Going beyond T2′ by ruling out fractions of an electron

Example 1: MgBr⁻ at 8.20 Å (triplet), in 6-31G

MgBr⁻, with its nuclei 8.20 Å apart along z. We keep 10 electrons in 21 localized ROHF/6-31G orbitals of the triplet, and freeze 38 core electrons. They are 4 filled, 2 half filled, 2 empty valence and 13 outer.

H is the Hamiltonian in these orbitals, defined by its integrals rounded to doubles, and E₀ is its lowest triplet energy, in this finite basis and not the continuum. Energies are in millihartree, measured from the Hartree–Fock energy, rounded to −2771.64983 hartree. Hartree–Fock means the solution that our iterations reach, which need not be the lowest. Bounds are proved, rounding errors included, and other numbers are only computed. The bounds are rounded outwards, and the windows between them come from the printed numbers, as do percentages. A solve can stop short of its optimum, usually by under 0.1 millihartree, so two solves of the same program can differ slightly.

A lower bound L comes from a semidefinite program that writes H − L as a sum of squares, plus terms that vanish at this electron number and spin. The P, Q and G conditions supply the squares O†O in which O is a sum of terms a_p a_q (P), of terms a†_p a†_q (Q), or of terms a†_p a_q and a constant (G). The T2′ condition supplies (C + u)†(C + u) + (C + v)(C + v)†, whose three-body parts cancel. Here C is a sum of cubic terms a†_p a_q a_r, and u and v are sums of single annihilators. We take the state with S_z = S, and use the terms of T2′ that change S_z by ½. The dual program minimizes the energy over one- and two-electron density matrices that give the vanishing terms a zero mean and no allowed square a negative one. No real state need have these relaxed density matrices.

An upper bound comes from a trial state, for which we try two or more choices of orbitals and starting point, suggested by a rough solve with T2′, and keep the most promising. Apart from the bound, we compute the state's second-order perturbation correction, from a random sample of its terms if there are too many to sum. After the rough solve, each solve starts near the trial state's density matrices or from an earlier solution, so a relaxed value that hardly affects the lower bound can stay too close to the trial state's.

A selected-CI trial state of about 20,000 determinants in localized orbitals gives E₀ ≤ −43.1, and second-order perturbation theory would lower its energy by less than 0.01. P, Q and G give E₀ ≥ −58.3, so the window between the bounds is 15.2 wide. Adding T2′ gives E₀ ≥ −47.5, a window of 4.4. The rest of T2′, and the T1 condition, whose C is a sum of terms a_p a_q a_r, would together add 3.8.

To see what the relaxed density matrices of T2′ still get wrong, we recombine the orbitals into orthonormal ones that each lie on one atom. Outer orbitals lie beyond the valence shells.
number | orbital | occupation in the trial state | relaxed
1 | s(Br) | 1.99 | 1.99
2 | pz(Br) | 1.99 | 1.94
3 | px(Br) | 1.99 | 1.94
4 | py(Br) | 1.99 | 1.94
5 | s(Mg) | 1.00 | 1.07
6 | px(Mg) | 1.00 | 0.47
7 | py(Mg) | 0.00 | 0.54
8 | pz(Mg) | 0.00 | 0.02
9–12 | outer(Mg) | 0.00 | 0.01
13–21 | outer(Br) | 0.05 | 0.07

The number N_A of electrons in any set A of these orbitals has integer eigenvalues, so (N_A − k)(N_A − k − 1) ≥ 0 for every integer k. If N_A has the mean k + f, with 0 ≤ f < 1, this says that its variance is at least f(1 − f). That is a condition on the two-electron density matrix, but P, Q, G and T2′ don't always imply it. Where it fails, we let X be the sum of the most violated of these operators, and bound H − μX, which lies below H for μ ≥ 0. The bound is concave in μ, and its slope is minus the relaxed mean of X. So the first slope limits the gain, and the best μ is where that mean changes sign. We round the largest possible gains up.

Each of up to four rounds tests one or more sets that hold all the orbitals of an atom or a fragment. Later rounds skip those that were far from violated, but always keep the tightest. Each round also runs a local search over all sets from 300 random starts, but we list and use the set that this finds only if it is violated by at least 0.01, and by 15% more than the others. We start at the μ whose largest possible gain is about 45% of the distance from the bound to the trial energy with its second-order correction, and choose up to five more from the results so far and the distance that is left.

Round 1.
set | mean and variance in the trial state | relaxed | relaxed variance − f(1 − f)
A1 = {5–12}, on Mg | 2.000, 0.000 | 2.117, 0.022 | 0.022 − 0.117·0.883 = −0.081
Take X = (N_A1 − 2)(N_A1 − 3), whose relaxed mean is −0.081.
μ | largest possible gain | E₀ ≥ | gain | relaxed mean of N_A1 | of X
23 | 1.9 | −45.9 | 1.6 | 2.09 | −0.060
46 | 3.8 | −44.6 | 2.9 | 2.06 | −0.043
72 | 5.9 | −43.8 | 3.7 | 2.02 | −0.017
98 | 8.0 | −43.4 | 4.1 | 2.01 | −0.007
120 | 9.8 | −43.4 | 4.1 | 2.00 | 0.000
130 | 10.6 | −43.4 | 4.1 | 2.00 | 0.000
We keep μ = 130, which leaves a window of 0.3.

Round 2, keeping what we have subtracted so far.
set | mean and variance in the trial state | relaxed | relaxed variance − f(1 − f)
A1 | 2.000, 0.000 | 2.000, 0.000 | 0.000 − 0.000·1.000 = 0.000
Too little violation is left in these sets to be worth another round.

So the best try gives −43.4 ≤ E₀ ≤ −43.1, and these inequalities have closed 93% of the window that T2′ left.

Example 2: PBr⁺ at 4.15 Å (doublet), in cc-pVDZ

The definitions and methods carry over from above, with every symbol now referring to this example.

PBr⁺, with its nuclei 4.15 Å apart along z. We keep 11 electrons in 26 localized ROHF/cc-pVDZ orbitals of the doublet, and freeze 38 core electrons. They are 5 filled, 1 half filled, 2 empty valence and 18 outer.

H is the Hamiltonian in these orbitals, defined by its integrals rounded to doubles, and E₀ is its lowest doublet energy, in this finite basis and not the continuum. Energies are in millihartree, measured from the Hartree–Fock energy, rounded to −2912.57645 hartree.

A selected-CI trial state of about 1 million determinants in atom-centred orbitals gives E₀ ≤ −324.5, and second-order perturbation theory would lower its energy by 0.19. P, Q and G give E₀ ≥ −433.9, so the window between the bounds is 109.4 wide. Adding T2′ gives E₀ ≥ −361.6, a window of 37.1. The rest of T2′, and the T1 condition, whose C is a sum of terms a_p a_q a_r, would together add 1.7.

To see what the relaxed density matrices of T2′ still get wrong, we recombine the orbitals into orthonormal ones that each lie on one atom. An arrow gives the neighbour that a hybrid points to.
number | orbital | occupation in the trial state | relaxed
1 | s(P) | 1.92 | 1.92
2 | p(P→Br) | 0.15 | 0.80
3 | p(Br→P) | 1.86 | 1.57
4 | s(Br) | 1.98 | 1.97
5 | py(Br) | 1.96 | 1.48
6 | px(Br) | 1.00 | 1.47
7 | px(P) | 0.98 | 0.81
8 | py(P) | 0.98 | 0.80
9–17 | outer(P) | 0.07 | 0.08
18–26 | outer(Br) | 0.10 | 0.11

Round 1.
set | mean and variance in the trial state | relaxed | relaxed variance − f(1 − f)
A1 = {1, 2, 7–17}, on P | 4.108, 0.097 | 4.403, 0.011 | 0.011 − 0.403·0.597 = −0.230
Take X = (N_A1 − 4)(N_A1 − 5), whose relaxed mean is −0.230.
μ | largest possible gain | E₀ ≥ | gain | relaxed mean of N_A1 | of X
72 | 16.6 | −345.7 | 15.9 | 4.35 | −0.208
140 | 32.2 | −335.1 | 26.5 | 4.18 | −0.051
200 | 46.0 | −360.8 | 0.8 | 3.21 | 1.658
180 | 41.4 | −340.4 | 21.2 | 3.84 | 0.474
170 | 39.1 | −337.0 | 24.6 | 3.99 | 0.226
160 | 36.8 | −335.5 | 26.1 | 4.07 | 0.099
We keep μ = 140, which leaves a window of 10.6.

Round 2, keeping what we have subtracted so far.
set | mean and variance in the trial state | relaxed | relaxed variance − f(1 − f)
A1 | 4.108, 0.097 | 4.183, 0.099 | 0.099 − 0.183·0.817 = −0.051
Take X = (N_A1 − 4)(N_A1 − 5), whose relaxed mean is −0.051.
μ | largest possible gain | E₀ ≥ | gain | relaxed mean of N_A1 | of X
92 | 4.7 | −421.8 | −86.7 | 3.01 | 2.058
49 | 2.5 | −346.4 | −11.3 | 3.59 | 0.919
35 | 1.8 | −338.4 | −3.3 | 3.92 | 0.328
22 | 1.2 | −335.8 | −0.7 | 4.06 | 0.118
11 | 0.6 | −334.9 | 0.2 | 4.12 | 0.032
5.9 | 0.4 | −334.9 | 0.2 | 4.15 | −0.008
We keep μ = 5.9, which leaves a window of 10.4.

Round 3, keeping what we have subtracted so far.
set | mean and variance in the trial state | relaxed | relaxed variance − f(1 − f)
A1 | 4.108, 0.097 | 4.153, 0.122 | 0.122 − 0.153·0.847 = −0.008
A2 = {1, 7–17}, found by a search | 3.959, 0.065 | 3.717, 0.163 | 0.163 − 0.717·0.283 = −0.040
Take X = (N_A2 − 3)(N_A2 − 4), whose relaxed mean is −0.040.
μ | largest possible gain | E₀ ≥ | gain | relaxed mean of N_A2 | of X
110 | 4.4 | −572.5 | −237.6 | 5.56 | 7.261
77 | 3.1 | −422.8 | −87.9 | 2.74 | 2.471
41 | 1.7 | −351.2 | −16.3 | 2.62 | 1.524
30 | 1.2 | −339.3 | −4.4 | 3.34 | 0.622
21 | 0.9 | −336.2 | −1.3 | 3.72 | 0.182
11 | 0.5 | −335.0 | −0.1 | 3.78 | 0.070
No try gains enough to keep, so we stop.
The best μ is smaller than any of these, and could gain at most 0.5.

So the best try gives −334.9 ≤ E₀ ≤ −324.5, and these inequalities have closed 72% of the window that T2′ left.

Example 3: the radical cation of cyanic acid with its O–C bond stretched to 3.15 Å, in 6-31G

The definitions and methods carry over from above, with every symbol now referring to this example.

CHNO⁺, the radical cation of cyanic acid (SMILES OC#N), with its O–C bond stretched from 1.20 to 3.15 Å. Its nuclei are fixed at these points, in Å:
O 0.185 −2.196 0
C −0.054 0.944 0
N −0.089 2.112 0
H −0.535 −2.877 0
We keep 15 electrons in 26 localized ROHF/6-31G orbitals of the doublet, and freeze 6 core electrons. They are 7 filled, 1 half filled, 5 empty valence and 13 outer.

H is the Hamiltonian in these orbitals, defined by its integrals rounded to doubles, and E₀ is its lowest doublet energy, in this finite basis and not the continuum. Energies are in millihartree, measured from the Hartree–Fock energy, rounded to −166.95065 hartree.

A selected-CI trial state of about 1 million determinants in localized orbitals gives E₀ ≤ −428.9, and second-order perturbation theory would lower its energy by 3.5. P, Q and G give E₀ ≥ −591.9, so the window between the bounds is 163.0 wide. Adding T2′ gives E₀ ≥ −497.8, a window of 68.9. The rest of T2′, and the T1 condition, whose C is a sum of terms a_p a_q a_r, would together add 7.7.

To see what the relaxed density matrices of T2′ still get wrong, we recombine the orbitals into orthonormal ones that each lie on one atom. An arrow gives the neighbour that a hybrid points to.
number | orbital | occupation in the trial state | relaxed
1 | sp(O) | 1.98 | 1.98
2 | pz(O) | 0.99 | 1.22
3 | sp(O→H) | 1.44 | 1.42
4 | s(H) | 0.55 | 0.58
5 | sp(C) | 1.20 | 1.14
6 | sp(C→N) | 0.83 | 0.83
7 | sp(N→C) | 1.08 | 1.09
8 | p(C) | 0.87 | 0.85
9 | p(N) | 1.12 | 1.11
10 | sp(N) | 1.52 | 1.50
11 | pz(C) | 0.87 | 0.85
12 | pz(N) | 1.13 | 1.11
13 | p(O) | 1.32 | 1.25
14–17 | outer(O) | 0.04 | 0.04
18–21 | outer(C) | 0.02 | 0.02
22–25 | outer(N) | 0.02 | 0.03
26 | outer(H) | 0.00 | 0.00

Round 1.
set | mean and variance in the trial state | relaxed | relaxed variance − f(1 − f)
A1 = {1–4, 13–17, 26}, on O and H | 6.330, 0.225 | 6.488, 0.007 | 0.007 − 0.488·0.512 = −0.243
A2 = {1–3, 13–17}, on O | 5.774, 0.516 | 5.907, 0.357 | 0.357 − 0.907·0.093 = 0.273
A3 = {5, 6, 8, 11, 18–21}, on C | 3.794, 0.952 | 3.688, 0.828 | 0.828 − 0.688·0.312 = 0.613
A4 = {7, 9, 10, 12, 22–25}, on N | 4.876, 0.901 | 4.824, 0.825 | 0.825 − 0.824·0.176 = 0.680
Take X = (N_A1 − 6)(N_A1 − 7), whose relaxed mean is −0.243.
μ | largest possible gain | E₀ ≥ | gain | relaxed mean of N_A1 | of X
120 | 29.2 | −469.1 | 28.7 | 6.48 | −0.232
240 | 58.4 | −445.6 | 52.2 | 6.44 | −0.064
360 | 87.5 | −724.7 | −226.9 | 9.54 | 11.305
330 | 80.2 | −488.1 | 9.7 | 7.20 | 2.629
310 | 75.4 | −460.2 | 37.6 | 6.70 | 0.788
290 | 70.5 | −449.7 | 48.1 | 6.50 | 0.311
We keep μ = 240, which leaves a window of 16.7.

Round 2, keeping what we have subtracted so far.
set | mean and variance in the trial state | relaxed | relaxed variance − f(1 − f)
A1 | 6.330, 0.225 | 6.442, 0.182 | 0.182 − 0.442·0.558 = −0.065
A2 | 5.774, 0.516 | 5.868, 0.484 | 0.484 − 0.868·0.132 = 0.369
Take X = (N_A1 − 6)(N_A1 − 7), whose relaxed mean is −0.065.
μ | largest possible gain | E₀ ≥ | gain | relaxed mean of N_A1 | of X
91 | 6.0 | −490.8 | −45.2 | 7.22 | 2.783
73 | 4.8 | −462.7 | −17.1 | 6.74 | 0.898
50 | 3.3 | −449.7 | −4.1 | 6.50 | 0.309
30 | 2.0 | −445.9 | −0.3 | 6.44 | 0.096
16 | 1.1 | −445.2 | 0.4 | 6.43 | 0.016
We keep μ = 16, which leaves a window of 16.3.

Round 3, keeping what we have subtracted so far.
set | mean and variance in the trial state | relaxed | relaxed variance − f(1 − f)
A1 | 6.330, 0.225 | 6.425, 0.261 | 0.261 − 0.425·0.575 = 0.017
Too little violation is left in these sets to be worth another round.

So the best try gives −445.2 ≤ E₀ ≤ −428.9, and these inequalities have closed 76% of the window that T2′ left.

Example 4: BSi⁺ at 4.30 Å (triplet), in 6-31G

The definitions and methods carry over from above, with every symbol now referring to this example.

BSi⁺, with its nuclei 4.30 Å apart along z. We keep 6 electrons in 16 localized ROHF/6-31G orbitals of the triplet, and freeze 12 core electrons. They are 2 filled, 2 half filled, 4 empty valence and 8 outer.

H is the Hamiltonian in these orbitals, defined by its integrals rounded to doubles, and E₀ is its lowest triplet energy, in this finite basis and not the continuum. Energies are in millihartree, measured from the Hartree–Fock energy, rounded to −313.05883 hartree.

A selected-CI trial state of about 20,000 determinants in localized orbitals gives E₀ ≤ −106.8, and second-order perturbation theory would lower its energy by less than 0.01. P, Q and G give E₀ ≥ −144.3, so the window between the bounds is 37.5 wide. Adding T2′ gives E₀ ≥ −128.9, a window of 22.1. The rest of T2′, and the T1 condition, whose C is a sum of terms a_p a_q a_r, would together add 3.1.

To see what the relaxed density matrices of T2′ still get wrong, we recombine the orbitals into orthonormal ones that each lie on one atom.
number | orbital | occupation in the trial state | relaxed
1 | s(B) | 1.85 | 1.79
2 | s(Si) | 1.93 | 1.90
3 | px(Si) | 0.03 | 0.43
4 | py(Si) | 0.99 | 0.39
5 | pz(B) | 0.49 | 0.31
6 | px(B) | 0.05 | 0.20
7 | py(B) | 0.06 | 0.20
8 | pz(Si) | 0.55 | 0.74
9–12 | outer(B) | 0.02 | 0.01
13–16 | outer(Si) | 0.03 | 0.02

Round 1.
set | mean and variance in the trial state | relaxed | relaxed variance − f(1 − f)
A1 = {1, 5–7, 9–12}, on B | 2.468, 0.261 | 2.509, 0.055 | 0.055 − 0.509·0.491 = −0.195
Take X = (N_A1 − 2)(N_A1 − 3), whose relaxed mean is −0.195.
μ | largest possible gain | E₀ ≥ | gain | relaxed mean of N_A1 | of X
51 | 10.0 | −120.0 | 8.9 | 2.51 | −0.150
100 | 19.5 | −114.9 | 14.0 | 2.54 | −0.046
140 | 27.3 | −116.6 | 12.3 | 2.70 | 0.164
120 | 23.4 | −114.7 | 14.2 | 2.60 | 0.036
110 | 21.5 | −114.6 | 14.3 | 2.57 | −0.005
We keep μ = 110, which leaves a window of 7.8.

Round 2, keeping what we have subtracted so far.
set | mean and variance in the trial state | relaxed | relaxed variance − f(1 − f)
A1 | 2.468, 0.261 | 2.572, 0.240 | 0.240 − 0.572·0.428 = −0.005
Too little violation is left in these sets to be worth another round.

So the best try gives −114.6 ≤ E₀ ≤ −106.8, and these inequalities have closed 65% of the window that T2′ left.

Example 5: CrS⁺ at 3.00 Å (quartet), in 6-31G

The definitions and methods carry over from above, with every symbol now referring to this example.

CrS⁺, with its nuclei 3.00 Å apart along z. We keep 11 electrons in 26 localized ROHF/6-31G orbitals of the quartet, and freeze 28 core electrons. They are 4 filled, 3 half filled, 3 empty valence and 16 outer.

H is the Hamiltonian in these orbitals, defined by its integrals rounded to doubles, and E₀ is its lowest quartet energy, in this finite basis and not the continuum. Energies are in millihartree, measured from the Hartree–Fock energy, rounded to −1440.27673 hartree.

A selected-CI trial state of about 1 million determinants in localized orbitals gives E₀ ≤ −267.5, and second-order perturbation theory would lower its energy by 0.11. P, Q and G give E₀ ≥ −324.0, so the window between the bounds is 56.5 wide. Adding T2′ gives E₀ ≥ −293.3, a window of 25.8. The rest of T2′, and the T1 condition, whose C is a sum of terms a_p a_q a_r, would together add 7.6.

To see what the relaxed density matrices of T2′ still get wrong, we recombine the orbitals into orthonormal ones that each lie on one atom.
number | orbital | occupation in the trial state | relaxed
1 | dxy(Cr) | 0.99 | 0.92
2 | dz²(Cr) | 0.94 | 0.92
3 | s(S) | 1.99 | 1.98
4 | pz(S) | 1.92 | 1.88
5 | s(Cr) | 0.11 | 0.09
6 | px(S) | 1.07 | 1.20
7 | py(S) | 1.07 | 1.20
8 | dx²−y²(Cr) | 0.99 | 0.92
9 | dyz(Cr) | 0.92 | 0.90
10 | dxz(Cr) | 0.92 | 0.90
11–22 | outer(Cr) | 0.05 | 0.05
23–26 | outer(S) | 0.03 | 0.04

Round 1.
set | mean and variance in the trial state | relaxed | relaxed variance − f(1 − f)
A1 = {1, 2, 5, 8–22}, on Cr | 4.934, 0.118 | 4.698, 0.114 | 0.114 − 0.698·0.302 = −0.097
A2 = {1, 2, 8–10, 18–22}, found by a search | 4.802, 0.171 | 4.584, 0.042 | 0.042 − 0.584·0.416 = −0.201
Take X = (N_A2 − 4)(N_A2 − 5), whose relaxed mean is −0.201.
μ | largest possible gain | E₀ ≥ | gain | relaxed mean of N_A2 | of X
57 | 11.5 | −283.2 | 10.1 | 4.60 | −0.138
110 | 22.2 | −283.6 | 9.7 | 4.16 | 0.535
98 | 19.7 | −280.5 | 12.8 | 4.47 | 0.091
85 | 17.1 | −280.4 | 12.9 | 4.56 | −0.041
93 | 18.7 | −280.3 | 13.0 | 4.51 | 0.030
We keep μ = 93, which leaves a window of 12.8.

Round 2, keeping what we have subtracted so far.
set | mean and variance in the trial state | relaxed | relaxed variance − f(1 − f)
A1 | 4.934, 0.118 | 4.773, 0.133 | 0.133 − 0.773·0.227 = −0.042
A3 = {3, 6, 7, 15, 16, 23–25}, found by a search | 4.137, 0.130 | 4.380, 0.107 | 0.107 − 0.380·0.620 = −0.129
Take X = (N_A3 − 4)(N_A3 − 5), whose relaxed mean is −0.129.
μ | largest possible gain | E₀ ≥ | gain | relaxed mean of N_A3 | of X
44 | 5.7 | −281.4 | −1.1 | 4.69 | 0.486
33 | 4.3 | −278.4 | 1.9 | 4.44 | 0.116
23 | 3.0 | −278.1 | 2.2 | 4.38 | −0.039
29 | 3.8 | −278.0 | 2.3 | 4.40 | 0.041
We keep μ = 29, which leaves a window of 10.5.

Round 3, keeping what we have subtracted so far.
set | mean and variance in the trial state | relaxed | relaxed variance − f(1 − f)
A1 | 4.934, 0.118 | 4.797, 0.162 | 0.162 − 0.797·0.203 = 0.000
A4 = {1, 8, 18, 22}, found by a search | 1.999, 0.002 | 1.863, 0.070 | 0.070 − 0.863·0.137 = −0.048
Take X = (N_A4 − 1)(N_A4 − 2), whose relaxed mean is −0.048.
μ | largest possible gain | E₀ ≥ | gain | relaxed mean of N_A4 | of X
96 | 4.7 | −552.4 | −274.4 | 3.94 | 5.874
49 | 2.4 | −295.3 | −17.3 | 2.19 | 2.608
42 | 2.1 | −285.7 | −7.7 | 1.71 | 0.715
29 | 1.4 | −280.5 | −2.5 | 1.80 | 0.245
16 | 0.8 | −278.4 | −0.4 | 1.88 | 0.107
8.7 | 0.5 | −277.8 | 0.2 | 1.88 | 0.027
We keep μ = 8.7, which leaves a window of 10.3.

Round 4, keeping what we have subtracted so far.
set | mean and variance in the trial state | relaxed | relaxed variance − f(1 − f)
A1 | 4.934, 0.118 | 4.796, 0.162 | 0.162 − 0.796·0.204 = 0.000
A5 = {3, 4, 6, 7, 11, 12, 14, 15, 17, 23–26}, found by a search | 6.083, 0.115 | 6.239, 0.159 | 0.159 − 0.239·0.761 = −0.023
Take X = (N_A5 − 6)(N_A5 − 7), whose relaxed mean is −0.023.
μ | largest possible gain | E₀ ≥ | gain | relaxed mean of N_A5 | of X
200 | 4.6 | −2109.4 | −1831.6 | 10.93 | 19.585
110 | 2.6 | −471.6 | −193.8 | 9.49 | 10.872
92 | 2.2 | −337.9 | −60.1 | 6.92 | 3.853
76 | 1.8 | −301.9 | −24.1 | 6.15 | 1.271
56 | 1.3 | −286.0 | −8.2 | 6.11 | 0.473
37 | 0.9 | −280.2 | −2.4 | 6.16 | 0.185
No try gains enough to keep, so we stop.
The best μ is smaller than any of these, and could gain at most 0.9.

So the best try gives −277.8 ≤ E₀ ≤ −267.5, and these inequalities have closed 60% of the window that T2′ left.